First stop band for sound in a laminate of three layers

Longitudinal waves cross an infinite laminate of period 1, obeying −(p u′)′ = λ w u with λ = (2πν)². Its layers have thicknesses d = 0.1, 0.4 and 0.5, moduli p = 50, 1 and 10, and densities w = 12, 12 and 8. Bound the frequencies ν₁ and ν₂ at the edges of the first gap.

Bounds are rounded outwards (lower ones down, upper ones up). Percentages come from the printed numbers, and those after “at least” are rounded down.

The edges are the two lowest antiperiodic eigenvalues λⱼ = 1/xⱼ, and by Hadamard's theorem the period's transfer matrix has (2 + tr T)/4 = Π(1 − λxⱼ). A layer with r = d/p, m = wd and φ² = λrm multiplies (u, pu′) by [[cos φ, r sin φ/φ], [−λm sin φ/φ, cos φ]]. The running product T is a power series with exact rational coefficients, shown here cut short and rounded:

through layer | r | m | T₁₁ | T₁₂ | T₂₁ | T₂₂
1 | 0.002 | 1.2 | 1 − 0.0012λ + 2.4000×10⁻⁷λ² | 0.002 − 0.0000008λ | −1.2λ + 0.00048λ² | 1 − 0.0012λ + 2.4000×10⁻⁷λ²
2 | 0.4 | 4.8 | 1 − 1.4412λ + 0.30854λ² | 0.402 − 0.13040λ | −6λ + 2.6942λ² | 1 − 0.9708λ + 0.15783λ²
3 | 0.05 | 4 | 1 − 1.8412λ + 0.59904λ² | 0.452 − 0.22081λ | −10λ + 9.1924λ² | 1 − 2.6788λ + 0.83178λ²

The full, unrounded product has
(2 + tr T)/4 ≈ 1 − 1.13 λ + 0.3577052 λ² − 0.04400711 λ³ + 0.002877997 λ⁴ − 0.0001166044 λ⁵ + …

The xⱼ are the Green's operator's eigenvalues, all positive, and Newton's identities give its traces sₙ = Σ xⱼⁿ:
s₁ = Σr Σm/4 = 0.452×10/4 = 1.13
s₂ ≈ 1.13 s₁ − 0.3577052 × 2 ≈ 0.5614896
s₃ ≈ 1.13 s₂ − 0.3577052 s₁ + 0.04400711 × 3 ≈ 0.3622977
s₄ ≈ 1.13 s₃ − 0.3577052 s₂ + 0.04400711 s₁ − 0.002877997 × 4 ≈ 0.2467647
s₅ ≈ 1.13 s₄ − 0.3577052 s₃ + 0.04400711 s₂ − 0.002877997 s₁ + 0.0001166044 × 5 ≈ 0.1712888

Since x₁ ≤ s₁, ν₁ ≥ 0.149 (Lyapunov, Krein). The ratio sₙ/sₙ₋₁ bounds x₁ from below, being a weighted mean of the xⱼ. Likewise the roots of (s₃ − xs₂)(s₅ − xs₄) = (s₄ − xs₃)² are Ritz values, and bound x₁ and x₂ from below. From these s₂ to s₅, x² − 0.928512x + 0.159634 ≈ 0, so x₁ ≥ 0.70068 and x₂ ≥ 0.227. Each leaves less of s₅ for the other: x₁⁵ + x₂⁵ ≤ s₅, with x₂ ≤ x₁, gives x₁ ≤ 0.70217 and x₂ ≤ 0.300. The exact traces confirm all four. Without rounding, in terms of ν = 1/(2π√x), and ending at other traces, against a true gap of about 0.125375 (uncertified, from the roots of 2 + tr T):

last trace | ν₁ | ν₂ | share of the gap proved
1 | ≥ 0.149 | ≥ 0.211 | none
2 | [0.183, 0.226] | ≥ 0.218 | none
3 | [0.1884, 0.1982] | ≥ 0.236 | 30.1%
4 | [0.1895, 0.1918] | [0.256, 0.475] | 51.2%
5 | [0.18993, 0.19014] | [0.291, 0.334] | 80.4%
6 | [0.189981, 0.189995] | [0.3096, 0.3181] | 95.4%
7 | [0.1899850, 0.1899858] | [0.3143, 0.3158] | 99.2%
8 | [0.1899852, 0.1899854] | [0.31519, 0.31543] | 99.9%
9 | [0.1899852, 0.1899853] | [0.315332, 0.315372] | 99.98%

Nine traces take 7 ms and forbid 0.1899853 < ν < 0.315332, a band 50% as wide as its central frequency. By their upper bounds, the two edges supply at least 62% and 22% of s₁, and 95% and 4.5% of s₃. The travel time is Σ√(rm) ≈ 0.04899 + 1.386 + 0.4472, so Bragg's condition gives ν ≈ 0.266, inside the gap.